The order of the low levels of two electrons on three charges 5/4 (isosceles triangle with apex angle 90°, R = 2.5 bohr)

Two electrons move in the continuum around fixed point charges: X(1) and X(3) are each a distance R from X(2), at an angle of 90°, where R = 2.5. In atomic units Ĥ = h₁ + h₂ + 1/r₁₂, with h = −∇²/2 − (5/4)/r_X(1) − (5/4)/r_X(2) − (5/4)/r_X(3). Energies omit the Coulomb energy among the centres, 2·(25/16)/2.5 + (25/16)/3.536 ≈ 1.692. The point group is C2v, with X(1) at (0, 1.77, −0.59), X(2) at (0, 0, 1.18) and X(3) at (0, −1.77, −0.59). Levels are numbered 1¹A₁, 2¹A₁, … in each sector. How much of their order can be proved?

Bounds are rounded outwards (lower ones down, upper ones up). Gaps come from the printed numbers.

The states of h below −0.355 are counted by the eigenvalues above 1 of its Birman–Schwinger kernel. Expanding that in 1518 Sturmians, with a bound on the rest, shows that eigenvalue number 29 is at most 0.964, so there are only 28: 12×a₁ + 7×b₂ + 6×b₁ + 3×a₂. Gaussian orbitals |i⟩ approximate those, and 2×b₁ + 5×a₁ + 3×b₂ + a₂ more allow for correlation. Bounds on their residuals prove h ≥ Σ eᵢ|i⟩⟨i| − 0.355(1 − P), where P projects on all 39. These are the main ones used below, with their radius about the centre of charge, their mean inverse distance from each kind of centre (which shows where they sit) and their e:

orbital | √⟨r²⟩ | ⟨1/r_X(1)⟩ | ⟨1/r_X(2)⟩ | e
1a₁ | 1.67 | 0.56 | 0.95 | −1.8971
1b₂ | 2.17 | 0.82 | 0.42 | −1.5792
2a₁ | 2.08 | 0.63 | 0.85 | −1.4640
1b₁ | 2.57 | 0.38 | 0.45 | −1.0066
3a₁ | 2.9 | 0.44 | 0.40 | −0.9084
4a₁ | 3.6 | 0.34 | 0.34 | −0.7919

Without repulsion a configuration has its bare energy, the sum of its e. A state with an electron outside P is only known to lie above −1.8971 − 0.355 = −2.2521, a ceiling on every bound from these orbitals. Bazley's projection restores part of the repulsion: by Cauchy–Schwarz, 1/r₁₂ is at least the operator that is (Q r₁₂ Q)⁻¹ on a set Q of configurations and 0 elsewhere, so that replacement lowers every level. Here Q holds all 1521 products, and the true Ĥ in the same space gives upper bounds (18 s). Each gap is relative to the level's distance below the one-electron ion at −1.896.

level | leading configuration (uncertified) | its bare energy | lower | upper | gap
1¹A₁ | (1a₁)² 87% | −1.8971 − 1.8971 = −3.7942 | −3.280 | −3.266 | 1.0%
1³B₂ | 1a₁ 1b₂ 97% | −1.8971 − 1.5792 = −3.4763 | −3.126 | −3.122 | 0.33%
1¹B₂ | 1a₁ 1b₂ 86% | −1.8971 − 1.5792 = −3.4763 | −2.980 | −2.966 | 1.3%
1³A₁ | 1a₁ 2a₁ 98% | −1.8971 − 1.4640 = −3.3611 | −2.978 | −2.972 | 0.56%
2¹A₁ | 1a₁ 2a₁ 44% | −1.8971 − 1.4640 = −3.3611 | −2.857 | −2.840 | 1.8%
2³B₂ | 1b₂ 2a₁ 97% | −1.5792 − 1.4640 = −3.0432 | −2.711 | −2.705 | 0.74%
3¹A₁ | 1a₁ 2a₁ 37% | −1.8971 − 1.4640 = −3.3611 | −2.620 | −2.587 | 4.8%
1³B₁ | 1a₁ 1b₁ 95% | −1.8971 − 1.0066 = −2.9037 | −2.551 | −2.544 | 1.1%
1¹B₁ | 1a₁ 1b₁ 88% | −1.8971 − 1.0066 = −2.9037 | −2.505 | −2.493 | 2.0%
2¹B₂ | 1b₂ 2a₁ 61% | −1.5792 − 1.4640 = −3.0432 | −2.503 | −2.478 | 4.3%
2³A₁ | 1a₁ 3a₁ 91% | −1.8971 − 0.9084 = −2.8055 | −2.470 | −2.463 | 1.2%
4¹A₁ | 1a₁ 3a₁ 43% | −1.8971 − 0.9084 = −2.8055 | −2.441 | −2.419 | 4.2%
5¹A₁ | 1a₁ 4a₁ 35% | −1.8971 − 0.7919 = −2.6890 | −2.414 | −2.398 | 3.2%
3³A₁ | 1a₁ 4a₁ 90% | −1.8971 − 0.7919 = −2.6890 | −2.411 | −2.406 | 0.98%

The same calculation puts every other level at −2.390 or above, so exactly 8·1 + 6·3 = 26 states lie lower, counting each level's spin and spatial degeneracy. The proved order is 1¹A₁ < 1³B₂ < {1¹B₂, 1³A₁} < 2¹A₁ < 2³B₂ < 3¹A₁ < 1³B₁ < {1¹B₁, 2¹B₂} < 2³A₁ < 4¹A₁ < {5¹A₁, 3³A₁}, with overlapping enclosures in braces. Repulsion puts 1³B₁ below 2¹B₂, although 1a₁ 1b₁ starts 0.1395 above 1b₂ 2a₁.

Separate Temple–Lehmann bounds with correlated Gaussians narrow 1¹A₁ to [−3.2685267, −3.2685113], 1³B₂ to [−3.12252658, −3.12251743] and 1³A₁ to [−2.9726299, −2.9726106].

Where one configuration makes up at least half of both a triplet and a singlet of the same symmetry, the best of these enclosures test Hund's rule. The means are those of the pure configuration in each spin:

configuration | levels | ⟨r₁₂⟩ | ⟨1/r₁₂⟩ | singlet − triplet | lower level
1a₁ 1b₂ | 1³B₂, 1¹B₂ | 3.04, 2.14 | 0.369, 0.619 | [0.14251743, 0.15652658] | triplet
1b₂ 2a₁ | 2³B₂, 2¹B₂ | 3.28, 2.25 | 0.344, 0.641 | [0.202, 0.233] | triplet
1a₁ 1b₁ | 1³B₁, 1¹B₁ | 3.01, 2.67 | 0.385, 0.479 | [0.039, 0.058] | triplet